Two qubits with XX coupling, and one mode with anisotropic coupling

With Pauli matrices X, Y, Z and an untruncated oscillator a, in units of a's quantum,
H = Z₁ + 2Z₂ − 0.25X₁X₂ + a†a + [(0.4(X₁ + X₂) + 0.2i(Y₁ + Y₂))a† + h.c.].
Bound the ground energy E from below, by sums of squares and by constraints on the ground state's moments.

Bounds are rounded outwards (lower ones down, upper ones up). Gaps and percentages come from the printed numbers.

H is real and commutes with Z₁Z₂(−1)^(a†a). A Ritz state with up to 8 quanta gives E ≤ −3.22453957, which is S ≈ 0.214 below the uncoupled level at −3.0104. Dropping the square A†A with A = 0.4(X₁ + X₂) + 0.2i(Y₁ + Y₂) + a leaves −0.4 + 1.16Z₁ + 2.16Z₂ − 0.57X₁X₂ − 0.08Y₁Y₂, so E ≥ −3.7560, a gap of 2.5 S.

Any other squares A†A may be dropped too, if what remains acts on the qubits alone. Letting A combine a, a† and qubit operators of the same symmetry gives −3.2347, closing 98% of that gap. Further terms in A, the best pair first, with the runners-up in brackets:
Z₁a and Z₁a†: −3.22483, 99.9% closed (in their place, the pair with X₁X₂a would reach about −3.22501 and that with Z₁Z₂a −3.22539).

Pruned and rounded, such a certificate is H = R + Σ Qᵢⱼvᵢ†vⱼ, with Q positive semidefinite and given by its lower triangle:
v = (X₁, iY₁, X₂, iY₂, a, a†),
Q = [0.358; −0.32, 0.338; 0.202, −0.219, 0.559; −0.204, 0.249, −0.548, 0.558; 0.212, −0.011, 0.166, −0.052, 0.842; 0.188, −0.211, 0.234, −0.252, 0, 0.158].
Expanding reproduces H's terms with oscillators, here up to adjoints:
X₁a: 0.212 + 0.188 = 0.4
iY₁a: 0.011 − 0.211 = −0.2
X₂a: 0.166 + 0.234 = 0.4
iY₂a: 0.052 − 0.252 = −0.2
a†a: 0.842 + 0.158 = 1
What remains is R = −1.971 + 0.36Z₁ + 0.904Z₂ − 0.654X₁X₂ − 0.498Y₁Y₂, whose lowest eigenvalue gives E ≥ −3.245. This short version closes 96% of the first gap.

Allowing every A that is linear in the oscillator is the same as minimizing ⟨H⟩ over moments of degree 2 with all ⟨A†A⟩ ≥ 0, and gives −3.22453961. An eigenstate also has ⟨[H, O]⟩ = 0.
A ground state has ⟨O†[H, O]⟩ ≥ 0 as well, since O cannot lower its energy. One case limits the fourth moment:
O = a²: ⟨0.8(X₁a†²a + X₂a†²a) + 0.4i(Y₁a†²a + Y₂a†²a) + 2a†²a²⟩ ≤ 0.

In the table O runs over the products whose commutator fits the degree, and ⟨Oᵢ†[H, Oⱼ]⟩ is a positive matrix.
constraints | moments | lower bound | gap/S | time
degree 2: squares | 27 | −3.22453961 | 1.9e-7 | 10 ms
and [H, O] | 27 | −3.22453959 | 9.3e-8 | 20 ms
and O†[H, O] | 27 | −3.22453959 | 9.3e-8 | 30 ms
degree 4: squares alone | 65 | −3.22453961 | 1.9e-7 | 30 ms
and O†[H, O] for O = a² | 65 | −3.22453959 | 9.3e-8 | 40 ms
and [H, O] | 65 | −3.22453958 | 4.7e-8 | 40 ms
and O†[H, O] | 65 | −3.22453958* | 4.7e-8 | 70 ms
*Proved, but the solver was too inaccurate to tell whether these constraints give more.
Squares of degree 4 alone gain nothing, as their quartic terms cannot cancel. The solver's residuals are bounded with the ground state's ‖aᵏψ‖ ≤ 1.2ᵏ, which follows from taking those powers for O. Maximizing ⟨H⟩ under the last row's constraints gives E ≤ −3.2245395 with no trial state.

With ⟨H⟩ held below the Ritz bound, the sixth row encloses these moments of the equal mixture of ground states:
moment | first row's optimum (uncertified) | proved
⟨Z₁⟩ | −0.905 | [−0.9049, −0.9048]
⟨Z₂⟩ | −0.957 | [−0.9570, −0.9569]
⟨X₁X₂⟩ | 0.156 | [0.1559, 0.1560]
⟨X₁a⟩ | −0.235 | [−0.2353, −0.2352]
⟨iY₁a⟩ | 0.185 | [0.1845, 0.1846]
⟨X₂a⟩ | −0.163 | [−0.1630, −0.1629]
⟨iY₂a⟩ | 0.117 | [0.1172, 0.1173]
⟨a²⟩ | 0.099 | [0.0989, 0.0990]
⟨a†a⟩ | 0.072 | [0.0724, 0.0725]